Casimir bounds for Cr₄Mn₄ as a pair of butterflies linked at the bodies

Sites 1, 2, 5, 6 are Cr³⁺ (s = 3/2); sites 3, 4, 7, 8 are Mn²⁺ (s = 5/2). H = Σ J Sᵢ·Sⱼ over 12 bonds (model values, cm⁻¹):
J = 12 on 1–5, 2–6
J = 4 on 1–2, 1–3, 1–4, 2–3, 2–4, 5–6, 5–7, 5–8, 6–7, 6–8
Bound E₀, the lowest of its 331,776 energies, by splitting H into solvable pieces.

Bounds, including those in the coupled state's steps, are rounded outwards (lower ones down, upper ones up). Gaps, the slack and its shares come from the printed numbers.

If H is a sum of pieces, E₀ is at least the sum of their lowest eigenvalues. S(A) sums the spins on the sites A, so S(A)² = Σ s(s+1) + 2Σ Sᵢ·Sⱼ. Two such spins of sizes a and b, coupled to c (written a ⊗ b → c), have S(A)·S(B) = [c(c+1) − a(a+1) − b(b+1)]/2. Images are under the 16 symmetries generated by (7 8), (3 4), (1 2)(5 6) and (1 5)(2 6)(3 7)(4 8).

Minimizing each bond, E₀ ≥ −2×4×(3/2)×(3/2 + 1) − 8×4×(3/2)×(5/2 + 1) − 2×12×(3/2)×(3/2 + 1) = −288. That would need S₁·S(2,3,4,5) = −2×3.75 − 2×5.25 = −18, below its minimum −13.5.

A star is a site with some of its neighbours. A linear program shares the couplings among stars:
  2 S₁·S(2,3,4,5) ≥ −2×(3/2)×(8 + 1) = −27; likewise S₂·S(1,3,4,6), S₅·S(1,6,7,8) and S₆·S(2,5,7,8)
  2 S₁·S(3,5) ≥ −2×(3/2)×(4 + 1) = −15 [8 images]
Pairs in several pieces get their full J: 2×2 = 4 on 1–2, 1–3; 6×2 = 12 on 1–5 (and pairs equivalent by symmetry). So E₀ ≥ −4×27 − 8×15 = −228. No weights do better: ⟨Sᵢ·Sⱼ⟩ = −2.25 on 1–2, 5–6; −3.75 on 1–3, 1–4, 1–5, 2–3, 2–4, 2–6, 5–7, 5–8, 6–7, 6–8 obeys all such inequalities at this energy. But it makes S(1,2,3)² = 16.25 + 2×(−2.25 − 2×3.75) = −3.25, below its minimum 0.75.

Adding triangles:
  2 S₁·S(3,5) ≥ −2×(3/2)×(4 + 1) = −15 [8 images]
  S(1,2,3)² ≥ (1/2)×(3/2) = 0.75; likewise S(1,2,4)², S(5,6,7)² and S(5,6,8)²
  4 S₁·S₅ ≥ −4×(3/2)×(3/2 + 1) = −15; likewise S₂·S₆
Pairs in several pieces get their full J: 2×2 = 4 on 1–2, 1–3; 4 + 4×2 = 12 on 1–5 (and pairs equivalent by symmetry). Subtract the squares' s(s+1) terms, 8×3.75 + 4×8.75 = 65. So E₀ ≥ −8×15 + 4×0.75 − 2×15 − 65 = −212. Bicliques such as S(1,2)·S(3,4) gain nothing.

S(A)², S(B)² and S(A)·S(B) commute, so mixed pieces are solvable too, bonded or not:
  2.6 S(1,2)·S(3,4,5,6) + 3.9 S(1,2)² + 0.3 S(3,4,5,6)² is least at 3 ⊗ 8 → 5: 2.6×(−27) + 3.9×12 + 0.3×72 = −1.8 [2 images]
  1.4 S₁·S(3,4,5) ≥ −1.4×(3/2)×(13/2 + 1) = −15.75; likewise S₂·S(3,4,6), S₅·S(1,7,8) and S₆·S(2,7,8)
  −5.2 S(1,5)·S(2,6) + 2 S(1,5)² + 2 S(2,6)² is least at 0 ⊗ 0 → 0: −5.2×0 + 2×0 + 2×0 = 0
  −0.6 S₃·S(5,6) + 0.2 S(5,6)² is least at 5/2 ⊗ 3 → 11/2: −0.6×7.5 + 0.2×12 = −2.1 [4 images]
  −0.6 S₃·S₄ ≥ −0.6×(5/2)×(5/2) = −3.75; likewise S₇·S₈
Pairs in several pieces get their full J: 7.8 + 0.6 + 2×0.4 − 5.2 = 4 on 1–2; 2.6 + 1.4 = 4 on 1–3; 4 + 2×2.6 + 2×1.4 = 12 on 1–5; 2×2.6 − 5.2 = 0 on 1–6; 0.6 − 0.6 = 0 on 1–7, 3–4 (and pairs equivalent by symmetry). Subtract the squares' s(s+1) terms, 26.4×3.75 + 1.2×8.75 = 109.5. So E₀ ≥ −2×1.8 − 4×15.75 − 4×2.1 − 2×3.75 − 109.5 = −192.

Any state's mean energy bounds E₀ from above. A collinear state with 3, 4, 5, 6 down frustrates 1–2, 5–6 and gives −2×27 − 8×15 + 2×9 = −156. In a coupled state Sᵢ acts as gᵢS(A) (projection theorem), with g = 1 at first. Joining A to B adds the energy K times the product S(A)·S(B), where K = Σ J gᵢgⱼ over the bonds between them:
  Align S(2,7,8) to 13/2: g = 3/13 for s = 3/2 and 5/13 for s = 5/2.
  Align S(3,4,5) to 13/2: g = 3/13 for s = 3/2 and 5/13 for s = 5/2.
  S(2,7,8) with S₆, 13/2 ⊗ 3/2 → 5: product (30 − 48.75 − 3.75)/2 = −11.25, K = 12×(3/13) + 2×4×(5/13) = 76/13, energy −855/13; g scales by (48.75 − 11.25)/30 = 5/4 and −1/4.
  S₁ with S(2,6,7,8), 3/2 ⊗ 5 → 13/2: product (48.75 − 3.75 − 30)/2 = 7.5, K = 4×(15/52) = 15/13, energy 225/26; g scales by (3.75 + 7.5)/48.75 = 3/13 and 10/13.
  S(1,2,6,7,8) with S(3,4,5), 13/2 ⊗ 13/2 → 0: product (0 − 48.75 − 48.75)/2 = −48.75, K = 2×4×(3/13)×(5/13) + 12×(3/13)×(3/13) + 2×4×(75/338)×(5/13) + 4×(−5/26)×(3/13) + 2×4×(3/13)×(125/338) = 5574/2197, energy < −123.68.
So E₀ ≤ −855/13 + 225/26 − 123.68 < −180.79, with S = 0.

method | certified E₀ | relative gap to −185.12
12 bonds | ≥ −288.00 | 56%
+ 48 stars | ≥ −228.00 | 23%
+ 4 triangles | ≥ −212.00 | 15%
+ 3 bicliques | ≥ −212.00 | 15%
13 pieces as above | ≥ −192.00 | 3.7%
SDP, ⟨O†O⟩ ≥ 0 for O linear in the spins (7 moments, <0.1 s) | ≥ −243.31 | 31%
SDP, O quadratic (67 moments, 0.1 s) | ≥ −185.28 | 0.086%
collinear | ≤ −156.00 | 16%
coupled | ≤ −180.79 | 2.3%
matrix-product state (16 multiplets kept, S = 0, 0.4 s) | ≤ −185.12 | 0

Uncertified ⟨Sᵢ·Sⱼ⟩, averaged over images, in the matrix-product state (coupled state in brackets): 1.82 (2.16) on 1–2, −4.05 (−4.24) on 1–3, −2.92 (−2.60) on 1–5. The last split's slack, −185.12 + 192 = 6.88, divides among its pieces by how far their means in that state (from unrounded correlations) exceed their minima:
piece | mean | minimum | share with images
−5.2 S(1,5)·S(2,6) + 2 S(1,5)² + 2 S(2,6)² | 5.1 | 0 | 74%
1.4 S₁·S(3,4,5) | −15.43 | −15.75 | 19%
2.6 S(1,2)·S(3,4,5,6) + 3.9 S(1,2)² + 0.3 S(3,4,5,6)² | −1.67 | −1.8 | 4%
−0.6 S₃·S(5,6) + 0.2 S(5,6)² | −2.045 | −2.1 | 3%
−0.6 S₃·S₄ | −3.75 | −3.75 | 0%